Free energy of the Blume–Capel model on the square lattice

The infinite square lattice has a site at each integer (x,y). Bonds join sites that differ by (1,0) or (0,1). Each site has a spin σ = +1, 0 or −1. The Boltzmann weight has a factor 3^(σᵢσⱼ) for each bond and (1/6)^(σᵢ²) for each site. Bound κ = lim Z^(1/N), where Z sums these weights on a rectangle of N sites with free boundaries. The free energy per site is −kT ln κ.

Bounds are rounded outwards (lower ones down, upper ones up), and the gaps between them come from the printed numbers.

Let λₙ and μₙ be the growth factors of Z per row on an open strip and on a cylinder, with rows of n sites. Building Z column by column instead uses a matrix S that is symmetric, because the weights are mirror symmetric. It is also positive semidefinite, by Schur's product theorem, since the matrix of weights along a bond of a row is. Rayleigh's principle for S, with half of a strip as trial vector, gives κ^(n−m) ≥ λₙ/λₘ for any m < n, and tr Sⁿ gives κⁿ ≤ μₙ (Calkin–Wilf).

Each growth factor is the top eigenvalue of a transfer matrix T. Rows equivalent under spatial symmetry or exchanging + with − form one class. Entry (i, j) sums the weights of all rows of class j that can follow one of class i.

Strip of 1, on +, 0: 9T = [5 9; 3 9], so λ₁ = (7 + √31)/9 ≈ 1.3964.
Strip of 2, on ++, +0, +−, 00: 486T = [369 540 9 486; 135 432 15 486; 81 540 41 486; 81 324 9 486] maps (47, 33, 35, 27) to (48600, 34248, 36184, 27936), so 36184/35 ≤ 486λ₂ ≤ 34248/33. Numerically, λ₂ ≈ 2.1312.
Cylinder of 2, joined both ways round, on ++, +0, +−, 00: 1458T = [3321 1620 9 1458; 1215 1296 15 1458; 729 1620 41 1458; 729 972 9 1458] maps (29, 15, 13, 11) to (136764, 70908, 62012, 51876), so 136764/29 ≤ 1458μ₂ ≤ 62012/13. Numerically, μ₂ ≈ 3.2363.
Cylinder of 3, on +++, ++0, ++−, +00, +0−, 000: 8748T = [29565 19926 135 14580 486 8748; 9963 11502 177 12636 702 8748; 3645 9558 455 14580 1638 8748; 3645 6318 135 10692 702 8748; 2187 6318 273 12636 1278 8748; 2187 4374 81 8748 486 8748] maps (49, 22, 15, 12, 11, 9) to (2148120, 981972, 667416, 534384, 494676, 393660), so 393660/9 ≤ 8748μ₃ ≤ 494676/11. Numerically, μ₃ ≈ 5.0429.

Each eigenvalue lies between a Rayleigh quotient and the largest ratio (Tv)ᵢ/vᵢ of a positive vector (Collatz–Wielandt), and what follows uses those enclosures unrounded, or the exact values. The table takes the best m, and gives the least gap so far in ln κ over the estimated entropy, Δ ≈ 0.47 per site.
n | m | κ ≥ | κ ≤ | gap/Δ | time
2 | 1 | 1.5262 | 1.7990 | 35% | <0.01 s
3 | 2 | 1.5799 | 1.7149 | 17% | <0.01 s
4 | 3 | 1.6091 | 1.6914 | 11% | <0.01 s
5 | 4 | 1.6273 | 1.6825 | 7.1% | <0.01 s
6 | 5 | 1.6395 | 1.6784 | 5.0% | 0.01 s
7 | 6 | 1.6482 | 1.6764 | 3.6% | 0.04 s
8 | 7 | 1.6545 | 1.6753 | 2.7% | 0.1 s
9 | 8 | 1.6593 | 1.6747 | 2.0% | 0.4 s
10 | 9 | 1.6628 | 1.6743 | 1.5% | 1 s
11 | 10 | 1.6655 | 1.6741 | 1.1% | 3 s
12 | 11 | 1.6675 | 1.6739 | 0.82% | 13 s

The trial vector may also weight the states +, 0, − along each side of the strip: (5, 2, 1) lifts λ₂/λ₁ from 1.5262 to 1.6709, and (2, 1, 1) lifts √(λ₅/λ₃) from 1.6181 to 1.6727.

Altogether 1.6727 ≤ κ ≤ 1.6739, so 0.51443 ≤ ln κ ≤ 0.51516. With all weights raised to the powers 1 ∓ 0.2, μ₁₂ gives κ ≤ 1.7096 and κ ≤ 1.7263. As ln κ is convex in that power, chords to κ ≥ 1.6727 bound its slope, the mean log weight per site: −0.11 ≤ ⟨ln w⟩ ≤ 0.16. So the entropy has 0.35 ≤ ln κ − ⟨ln w⟩ ≤ 0.63.